One electron in B₃He₃²⁰⁺, with neighbouring nuclei 0.8 bohr apart

Nuclei of charges 5, 5, 5, 2, 2 and 2 are fixed on one triangle and then the other of a right prism with all edges 0.8 bohr. In atomic units and in the continuum, an electron has h = −∇²/2 − Σ Zₖ/rₖ. Bound its lowest level E.

Final and intermediate bounds are rounded outwards (lower ones down, upper ones up), with their coefficients rounded in the safe direction and distances between nuclei down. Gaps come from the printed bounds.

1. The united atom. With kinetic shares 5/21, 5/21, 5/21, 2/21, 2/21, 2/21, h is an average of atoms of charge 21, so E ≥ −21²/2 = −220.5.

2. One function on each nucleus. With K = (κ² − ∇²)/2, each 1/rₖ is K/κ on e^(−κrₖ) and at most K/(2κ) on its K-orthogonal complement (Coulomb Sturmians). In K's inner product their normalized overlap is S = (1 + κd)e^(−κd) at distance d. So h's nth level is at least −κ²/2 if Σ Zₖ + λₙ ≤ 2κ, where λₙ is the nth largest eigenvalue of SₖₗZₗ.
At κ = 13.1, S is at most 0.0004 (d = 0.8) and 0.0001 (d = 0.8√2), and λ₁ is at most the largest row sum with the weights 1, 1, 1, 0.01, 0.01, 0.01:
nuclei 1, 2 and 3: 5 + 10.02·0.0004 + 0.04·0.0001 ≤ 5.005
nuclei 4, 5 and 6: 2 + (5.04·0.0004 + 10·0.0001)/0.01 ≤ 2.302
As 21 + 5.005 ≤ 2·13.1, E ≥ −13.1²/2 ≥ −85.81.

3. A ball around each nucleus. For any vector field F, −∇² ≥ div F − F². Take F outward, of size Z(1 − x²) with x = r/a, in disjoint balls of radius a, and zero outside. In a ball that leaves the potential −W, with W ≤ Z²(1 − x²)²/2 + 2Zx/a + Σ Zₖ/(dₖ − ax), summed over the other nuclei at distances dₖ. That sum is convex, so it lies below its chord. The resulting quartic is convex for x ≥ 0.6, and below that x² − x⁴/2 ≥ 0.82x². Outside the balls the attraction is harmonic, so it peaks on a surface, where it's below W. Hence E ≥ −max W.
Nuclei 1, 2 and 3, a = 0.4: the chord runs from 12/0.8 + 4/1.131 ≤ 18.54 to 12/0.4 + 4/0.731 ≤ 35.48, so
W ≤ 31.04 + 41.94x − 25x² + 25x⁴/2 ≤ max(31.04 + 0.6·41.94 − 0.36·20.5, 60.48) = 60.48.
Nuclei 4, 5 and 6, a = 0.4: the chord runs from 9/0.8 + 10/1.131 ≤ 20.10 to 9/0.4 + 10/0.731 ≤ 36.18, so
W ≤ 22.1 + 26.08x − 4x² + 2x⁴ ≤ max(22.1 + 0.6·26.08 − 0.36·3.28, 46.18) = 46.18.
So E ≥ −60.48.

4. A trial state. Put e^(−s) at nucleus 1, with s = 5r. Its kinetic energy is (1/2)·5², and its potential is 5·v(s), with v = 1/s − (1/s + 1)e^(−2s).
Charge 5 at the centre: v = 1.
Charge 12 at distance 0.8: s = 4 and v ≥ 0.24958.
Charge 4 at distance 0.8√2: s ≤ 5.6569 and v ≥ 0.17676.
So E ≤ (1/2)·5² − 5·(5 + 12·0.24958 + 4·0.17676) = −31.01.

Result: −60.48 ≤ E ≤ −31.01. Relative to the trial state's total binding, 31.01, the gaps are 611% (united atom), 177% (Sturmians) and 95.0% (balls). A Gaussian basis gives −33.77 (uncertified), 26.71 above the lower bound and 2.76 below the upper. The nuclei repel by 117/0.8 + 60/(0.8√2) ≥ 199.28, so the total is at least 138.8, above the −25/2 of separated nuclei.

Second case. Nuclei of charges 5, 5, 5, 2, 2 and 2 are fixed on one triangle and then the other of a right prism with all edges 1.2 bohr.

1. The united atom. As in the last case.

2. A ball around each nucleus.
Nuclei 1, 2 and 3, a = 0.6: the chord runs from 12/1.2 + 4/1.697 ≤ 12.36 to 12/0.6 + 4/1.097 ≤ 23.65, so
W ≤ 24.86 + 27.96x − 25x² + 25x⁴/2 ≤ max(24.86 + 0.6·27.96 − 0.36·20.5, 40.32) = 40.32.
Nuclei 4, 5 and 6, a = 0.6: the chord runs from 9/1.2 + 10/1.697 ≤ 13.40 to 9/0.6 + 10/1.097 ≤ 24.12, so
W ≤ 15.4 + 17.39x − 4x² + 2x⁴ ≤ max(15.4 + 0.6·17.39 − 0.36·3.28, 30.79) = 30.79.
So E ≥ −40.32.

3. A trial state. Put e^(−s) at nucleus 1, with s = 5r. Its kinetic energy is (1/2)·5², and its potential is 5·v(s), with v = 1/s − (1/s + 1)e^(−2s).
Charge 5 at the centre: v = 1.
Charge 12 at distance 1.2: s = 6 and v ≥ 0.16665.
Charge 4 at distance 1.2√2: s ≤ 8.4853 and v ≥ 0.11785.
So E ≤ (1/2)·5² − 5·(5 + 12·0.16665 + 4·0.11785) ≤ −24.85.

Result: −40.32 ≤ E ≤ −24.85. Relative to the trial state's total binding, 24.85, the gaps are 787% (united atom) and 62.3% (balls). A Gaussian basis gives −25.65 (uncertified). The nuclei repel by 117/1.2 + 60/(1.2√2) ≥ 132.85, so the total is at least 92.53, above the −25/2 of separated nuclei.

Third case. Nuclei of charges 5, 5, 5, 2, 2 and 2 are fixed on one triangle and then the other of a right prism with all edges 1.65 bohr.

1. The united atom. As in the last case.

2. A ball around each nucleus.
Nuclei 1, 2 and 3, a = 0.825: the chord runs from 12/1.65 + 4/2.333 ≤ 8.988 to 12/0.825 + 4/1.508 ≤ 17.20, so
W ≤ 21.488 + 20.34x − 25x² + 25x⁴/2 ≤ max(21.488 + 20.34²/(4·20.5), 29.328) ≤ 29.33.
Nuclei 4, 5 and 6, a = 0.825: the chord runs from 9/1.65 + 10/2.333 ≤ 9.741 to 9/0.825 + 10/1.508 ≤ 17.55, so
W ≤ 11.741 + 12.66x − 4x² + 2x⁴ ≤ max(11.741 + 0.6·12.66 − 0.36·3.28, 22.401) ≤ 22.41.
So E ≥ −29.33.

3. A trial state. Put e^(−s) at nucleus 1, with s = 5r. Its kinetic energy is (1/2)·5², and its potential is 5·v(s), with v = 1/s − (1/s + 1)e^(−2s).
Charge 5 at the centre: v = 1.
Charge 12 at distance 1.65: s = 8.25 and v ≥ 0.12121.
Charge 4 at distance 1.65√2: s ≤ 11.668 and v ≥ 0.085704.
So E ≤ (1/2)·5² − 5·(5 + 12·0.12121 + 4·0.085704) ≤ −21.48.

Result: −29.33 ≤ E ≤ −21.48. Relative to the trial state's total binding, 21.48, the gaps are 927% (united atom) and 36.5% (balls). The nuclei repel by 117/1.65 + 60/(1.65√2) ≥ 96.62, so the total is at least 67.29, above the −25/2 of separated nuclei.